Free energy of the spin-½ Heisenberg antiferromagnet on the triangular lattice with two types of bond at T = 3

The infinite triangular lattice has sites A, B and C in each cell (x,y). With a bare letter meaning cell 0, the bonds of type 1 are the translates of A–B(−1,0), A–B(0,−1), A–C, A–C(0,−1), B–C and B–C(1,0); those of type 2 are the translates of A–B, A–C(1,−1) and B–C(1,−1). Each site has Pauli matrices σ = (X, Y, Z), and H is the sum of σᵢ·σⱼ over bonds of type 1 and (1/2) σᵢ·σⱼ over bonds of type 2. Bound f = −T ln tr e^(−H/T) per site.

Bounds are rounded outwards (lower ones down, upper ones up). Gaps and their scale Δ come from the printed numbers, and Δ is rounded up.

Cover the lattice with copies of a tile of N sites. The product of their Gibbs states gives Nf ≤ −T ln tr e^(−H_tile/T) + ⟨cut bonds⟩ (Gibbs–Bogoliubov). For a lower bound, put bonds related by H's symmetries in one class, and divide each coupling in the tile by the share of its class that the tiles keep. H is then the mean of that tiling's symmetric images, and as f is concave in H, Nf is at least the scaled tile's free energy.

The tile 1 = B, 2 = C, 3 = A(0,1) has these levels.
total spin 1/2: −3 (×2)
total spin 3/2: 3
The trace is 4e^(1) + 4e^(−1) ≈ 12.345, and the cut bonds average zero, so f ≤ −2.5132. It lacks a class of bond, and so gives no lower bound.

The tile 1 = A, 2 = B, 3 = C, 4 = B(−1,1), 5 = A(0,1), 6 = C(0,1), repeated by (1,0) and (0,2), has these levels.
total spin 0: the characteristic polynomial has the factor E³ + 12E² + 16E − 80, and the levels are −9.388, −6 (×2), −4.504, 1.892
total spin 1: −7.427, −6.537, −5.451, −5.022, −2 (×2), 0.022, 0.557, 3.857
total spin 2: the characteristic polynomial has the factor E⁵ − 8E⁴ + 4E³ + 56E² − 44E − 48, and the levels are −2.341, −0.634, 1.609, 3.329, 6.037
total spin 3: 8
With them unrounded, the trace is e^(3.13) + 3e^(2.48) + 3e^(2.18) + 2e^(2) + 3e^(1.82) + … ≈ 180.1, so f ≤ −2.5967. Scaling 1–2, 3–4 by 3 and 1–3, 2–3, 2–5, 3–5, 4–5, 4–6, 5–6 by 12/7 makes the trace e^(5.93) + 3e^(4.45) + e^(27/7) + 3e^(3.68) + 3e^(3.58) + … ≈ 1070.2, so f ≥ −3.4879.

These are the bounds from the tiles found to keep the most squared coupling, with times that leave out that search.
N | bonds kept | f ≥ | f ≤ | time
3 | 3 of 9 | – | −2.5132 | <0.01 s
6 | 9 of 18 | −3.4879 | −2.5967 | 0.02 s
9 | 16 of 27 | −3.3110 | −2.6744 | 0.06 s
12 | 24 of 36 | −3.1698 | −2.7121 | 2 s

Now order the sites by y, then x, then letter. Give each a shield, a few earlier sites, and let h be its bonds to earlier sites. By strong subadditivity, f is at least the mean over sites of ⟨h⟩ − T[S(site and shield) − S(shield)]. Each term alone is at least −T ln λmax(R), where R is e^(−h/T) traced over the site.
A has the earlier neighbours B(−1,0), C(1,−1), C(0,−1), B(0,−1), and R has eigenvalues 2.121 (×2), 2.677 (×6), 3.710 (×3), 5.100 (×5). Its shield then grows by B(1,−1), C(−1,0).
B has the earlier neighbours A, C(1,−1), and R has eigenvalues 2.000, 2.254 (×3). Its shield then grows by B(−1,0), B(1,−1), C(2,−1), C(−1,0).
C has the earlier neighbours B, A, B(−1,0), and R has eigenvalues 2.434 (×4), 4.431 (×4). Its shield then grows by C(−1,0), C(2,−1), B(1,−1).
So −ln(5.100 × 2.254 × 4.431) gives f ≥ −3.94. The Markov entropy decomposition instead minimizes that mean over density matrices that agree wherever their images under H's symmetries overlap, with shields grown to k sites. Its gap to the best tiling's f ≤ −2.7121 is given relative to Δ = 0.873, the most that the best lower bound lets f lie below −T ln 2.
k | unknown averages | f ≥ | gap/Δ | time
2 | 20 | −3.0657 | 41% | 0.2 s
3 | 24 | −2.9828 | 31% | 0.2 s
4 | 51 | −2.9656 | 29% | 0.3 s
5 | 244 | −2.9567 | 28% | 2 s
6 | 938 | −2.9518 | 27% | 12 s

These are some uncertified averages in the density matrices that attain those bounds.
average | k = 2 | k = 3 | k = 6
⟨XX⟩ on A, B(−1,0) | −0.240 | −0.234 | −0.224
⟨XX⟩ on A, B | −0.123 | −0.106 | −0.096
⟨ZZ⟩ on B(−1,0), C(1,−1) | −0.098 | 0.062 | 0.004
⟨ZZ⟩ on B(−1,0), B(0,−1) | 0.308 | 0.133 | 0.073

For comparison, the high-temperature series −T ln 2 − (27/8)T⁻¹ + (3/2)T⁻² + (521/64)T⁻³ is no bound. It is set beside the bounds on f here.
T | k = 5 ≥ | tiles ≤ | series
12 | −8.587 | −8.513 | −8.584
6 | −4.664 | −4.526 | −4.642
3 | −2.957 | −2.712 | −2.736
3/2 | −2.374 | −1.974 | −0.211
3/4 | −2.274 | −1.713 | 16.943